A particle in a floor plan of 13 rectangles

· A · B ·
C D E F ·
G H I J K
· L · M ·

The columns are 1, 2, 1, 1 and 2 wide, and the rows, from the top, 2, 2, 1 and 3 high. Bound the lowest eigenvalue λ of the continuum −∇² in the lettered region, with ψ = 0 on its walls. How is the kinetic energy shared between the directions?

Bounds, including the ranges in percent, are rounded outwards (lower ones down, upper ones up). Gaps and those ranges come from the printed bounds.

Enlarging the region lowers λ, so the enclosing 7×8 box gives λ ≥ π²(1/49 + 1/64) ≥ 0.3556. Rounding it into a disc of the same area 32 also lowers it (Faber–Krahn), so λ ≥ 2.4048²π/32 ≥ 0.5677. Along a wall-to-wall chord of length ℓ, the kinetic energy is at least π²/ℓ² per unit probability. Summed over the axis-parallel chords through a point, 1/ℓ² is 1/64 + 1/49 = 113/3136 in H and J; 1/64 + 1/25 = 89/1600 in D and F; 1/49 + 1/9 = 58/441 in G and I; 1/25 + 1/9 = 34/225 in C and E; 1/64 + 1/4 = 17/64 in A and L; 1/64 + 1 = 65/64 in B and M; and no less in K. So λ ≥ 113π²/3136 ≥ 0.3556.

The inscribed 5×3 rectangle CDEFGHIJ gives λ ≤ 34π²/225 ≤ 1.492. A better trial state mixes the normalized ground states of two rectangles, each extended by zero: u₁ on CDEFGHIJ (5×3, level 1.492) and u₂ on ADHL (2×8, level 2.622). Where they overlap, (∫uᵢuⱼ, ∫∇uᵢ·∇uⱼ) is (0.545, 0.300) for u₁u₂. These are rounded to the safe side, and ψ = 10u₁ + 3u₂ has ∫ψ² ≥ 141.7 and ∫|∇ψ|² ≤ 190.798, so λ ≤ 1.347.

Hersch's method gives each shared edge its own number p, and adds p∫ψ² over that edge to the energy on one side and −p∫ψ² on the other, which changes nothing in total. Each rectangle then separates into intervals with these Robin coefficients at their ends (∞ at walls), and λ is at least the lowest rectangle's level. The table gives each interval's two coefficients and its ground state, with rounded constants and coordinates measured within the rectangle, and adds up the exact levels, each rounded down.

rectangle | x ends: ground state | y ends: ground state | level ≥
A | (∞, ∞): sin(πx/2) | (−1.2, ∞): sinh(1.18(2−y)) | 2.467 − 1.390 = 1.077
B | (∞, ∞): sin(πx) | (−2.9, ∞): sinh(2.90(2−y)) | 9.869 − 8.410 = 1.459
C | (∞, −1): x | (0.5, ∞): sin(1.01(2−y)) | 1.028
D | (1, 0.4): cos(0.724x − 0.94) | (0.3, 1.2): sin(0.715(2−y) + 0.54) | 0.524 + 0.511 = 1.035
E | (−0.4, 0.8): sin(0.266(1−x) + 0.32) | (0.5, ∞): sin(1.01(2−y)) | 0.070 + 1.028 = 1.098
F | (−0.8, ∞): sin(0.759(1−x)) | (0.2, 2.9): sin(0.780(2−y) + 0.26) | 0.576 + 0.607 = 1.183
G | (∞, −1.1): sinh(0.553x) | (∞, −0.5): sin(1.17y) | −0.307 + 1.358 = 1.051
H | (1.1, 0.6): cos(0.795x − 0.94) | (1.2, −0.3): sin(0.642y + 0.49) | 0.632 + 0.412 = 1.044
I | (−0.6, 0.7): sinh(0.557(1−x) + 1.1) | (∞, −0.5): sin(1.17y) | −0.310 + 1.358 = 1.048
J | (−0.7, 2.9): sin(0.313(1−x) + 0.11) | (2.9, −0.2): sin(1.04y + 0.34) | 0.097 + 1.075 = 1.172
K | (−2.9, ∞): sinh(2.90(2−x)) | (∞, ∞): sin(πy) | −8.410 + 9.869 = 1.459
L | (∞, ∞): sin(πx/2) | (∞, −1.2): sinh(1.20y) | 2.467 − 1.436 = 1.031
M | (∞, ∞): sin(πx) | (∞, −2.9): sinh(2.90y) | 9.869 − 8.410 = 1.459

Hence λ ≥ 1.028, set by C. Subdividing tightens this. Each row below uses the optimal p on its grid for the lower bound, and Rayleigh–Ritz with piecewise biquadratic functions for the upper one. Graded parts grow as 1:3:5:… from both ends.

parts per side | numbers p | functions | lower | upper | gap/upper | time
1 | 15 | 31 | 1.054 | 1.172 | 10% | 5 ms
2 equal | 82 | 165 | 1.075 | 1.156 | 7.0% | 10 ms
4 equal | 372 | 745 | 1.107 | 1.148 | 3.6% | 30 ms
8 equal | 1576 | 3153 | 1.125 | 1.145 | 1.7% | 0.1 s
8 graded | 1576 | 3153 | 1.1338 | 1.1423 | 0.74% | 0.1 s
16 graded | 6480 | 12961 | 1.1394 | 1.1420 | 0.23% | 0.5 s

The certificate's 1.028 closes 80% of the gap between Faber–Krahn's 0.5677 and the upper bound 1.1420.

Let T be the ground state's kinetic energy along the x axis. Multiplying that term by t is the same as dividing lengths along the axis by √t, and the new level is at most 1.1420 + (t − 1)T.

t | lower | upper | hence
0.25 | 0.5590 | 0.5614 | T ≤ 0.778
0.64 | 0.9145 | 0.9185 | T ≤ 0.632
0.81 | 1.0267 | 1.0308 | T ≤ 0.607
1.21 | 1.2499 | 1.2542 | T ≥ 0.513
1.44 | 1.3643 | 1.3686 | T ≥ 0.505
4 | 2.4531 | 2.4577 | T ≥ 0.437

With 1.1394 ≤ λ ≤ 1.1420, T is 44% to 54% of λ along x (the best trial state has 48.8%).